Sums of squares for the gap of a qutrit chain with a matrix-product ground state

On an infinite chain with the states |0⟩, |1⟩, |2⟩, Ω has amplitudes ⋯A(s₁)A(s₂)⋯, where
A(0) = [[2,1], [1,1]]
A(1) = [[1,−1], [−1,2]]
A(2) = [[1,2], [−2,1]]
In H = Σhᵢ, each h projects 2 adjacent sites on the kernel of their density matrix in Ω. Bound the bulk gap Δ.

All bounds are rounded outwards (lower ones down, upper ones up). The percentage width comes from the printed bounds, as does the percentage after “at least”, which is rounded down.

The entries of A(s₁)A(s₂) give the 2-site states that occur in Ω:
(1,1): 5|00⟩ + |01⟩ + |10⟩ + 2|11⟩ + 3|12⟩ + 4|20⟩ − |21⟩ − 3|22⟩
(1,2): 3|00⟩ + 5|02⟩ − 3|11⟩ + |12⟩ + 3|20⟩ + 3|21⟩ + 4|22⟩
(2,1): 3|00⟩ − |02⟩ − 3|11⟩ − 5|12⟩ − 3|20⟩ − 3|21⟩ − 4|22⟩
(2,2): 2|00⟩ + |01⟩ + 3|02⟩ + |10⟩ + 5|11⟩ − |20⟩ + 4|21⟩ − 3|22⟩
They span 4 of 9 dimensions. Products of length 2 span all 2×2 matrices and 3 sites have exactly 4 zero-energy states. So on any longer stretch those differ only by their end indices, and Ω is the infinite chain's only one. The range of h is the orthogonal complement, spanned by these vectors:
|01⟩ − |10⟩
|02⟩ + |12⟩ − |20⟩ − |21⟩
|00⟩ − |02⟩ − |11⟩ + 2|12⟩ − 2|20⟩ + |21⟩
2|00⟩ + |01⟩ − |02⟩ + 2|11⟩ − |12⟩ − |20⟩ − |21⟩ + 3|22⟩
|00⟩ − 3|01⟩ − 4|10⟩ + |11⟩

The transfer map E(X) = ΣA(s)XA(s)ᵀ is [[6,3,3,6], [−1,5,−2,1], [−1,−2,5,1], [6,−3,−3,6]] on X₁₁,X₁₂,X₂₁,X₂₂. From (x − 7)(x − 12)(x² − 3x + 12) = 0 its top eigenvalue is λ = 12, with left eigenvector L = diag(1, 1) and right R = diag(1, 1). The next in modulus is 7, so the correlation length is 1.86.

One site has density matrix [[7,2,3], [2,7,3], [3,3,10]]/24. A single mode Σₓe^(ikx)(Oₓ − ⟨O⟩)Ω is orthogonal to Ω, so Δ is at most its energy f/S, where f and S are the Fourier sums over all x of ⟨O₀†HOₓ⟩ and of the connected Cₓ = ⟨O₀†Oₓ⟩. Leaving out each O that repeats a bound:
O | ⟨O⟩ | C₀, C₁, C₂ | f | k | S | Δ ≤
|0⟩⟨0| | 7/24 | 119/576, 5/64, 5/192 | 0.171 + 0.0354 cos k | 0 | 59/144 | 0.504
|0⟩⟨1| | 1/12 | 41/144, 0, 0 | 0.421 − 0.0269 cos k | 0 | 41/144 | 1.39
|0⟩⟨2| | 1/8 | 77/192, 7/192, 53/1728 | 0.423 − (15/268) cos k | 0 | 461/720 | 0.574
|2⟩⟨0| | 1/8 | 53/192, 7/192, 53/1728 | 0.2405 − 0.03639 cos k | 0 | 371/720 | 0.397
|2⟩⟨2| | 5/12 | 35/144, 0, 0 | 0.344 − 0.0825 cos k | 0 | 35/144 | 1.08
Optimizing a plane wave of one tensor B that replaces the A's on 1, 2, 3, 4, 5 sites (8, 24, 72, 216, 648 parameters, 2 s) gives Δ ≤ 0.0981, 0.0841, 0.0829, 0.0827, 0.0827 at k = 0.

Lower bounds. Let εₘ be the least nonzero level of m consecutive terms with open ends. Terms more than 1 apart commute, so their products are ≥ 0, and ‖h‖ ≤ 1. Squaring the block and adding its translates, as Knabe did, then gives Δ ≥ (mεₘ − 1)/(m − 1), which no length below makes positive. More flexibly, a semidefinite program makes Σᵢⱼhᵢhⱼ/(m − |i − j|) − γΣhᵢ/m + Y⊗1 − 1⊗Y ≥ 0 on the block, where Y acts on the excited states of m − 1 terms, within each class of strings that they connect. Over all translates Y cancels and only distant products are missing, so H² ≥ γH and Δ ≥ γ.
m | largest matrix | εₘ ≥ | unknowns in Y | γ | seconds
2 | 27 | 0.1727 | 15 | fails (≈ −0.48) | 0.01
3 | 81 | 0.1568 | 276 | 0.0454 | 0.09
4 | 243 | 0.1505 | 3003 | 0.0787 | 7

What mattered at m = 3. Each version of that inequality is limited by a worst block state (uncertified), whose products at distance 0, 1, … add up to about the best γ, in units of its energy. With Y = 0 it has 23, 54, 23% of its energy on successive terms, whereas Y forces equal shares.
version | products by distance | γ
Y = 0 | 1.000, −1.288, 0.077 | none
no products beyond distance 1 | 1.000, −1.414 | none
full | 1.0000, −1.0549, 0.1004 | 0.0454

So 0.0787 ≤ Δ ≤ 0.0827, a width of 4.8% of the upper bound. The level ε₄ exceeds Δ by at least 81%. A ring of 9 sites has gap 0.0826 (uncertified).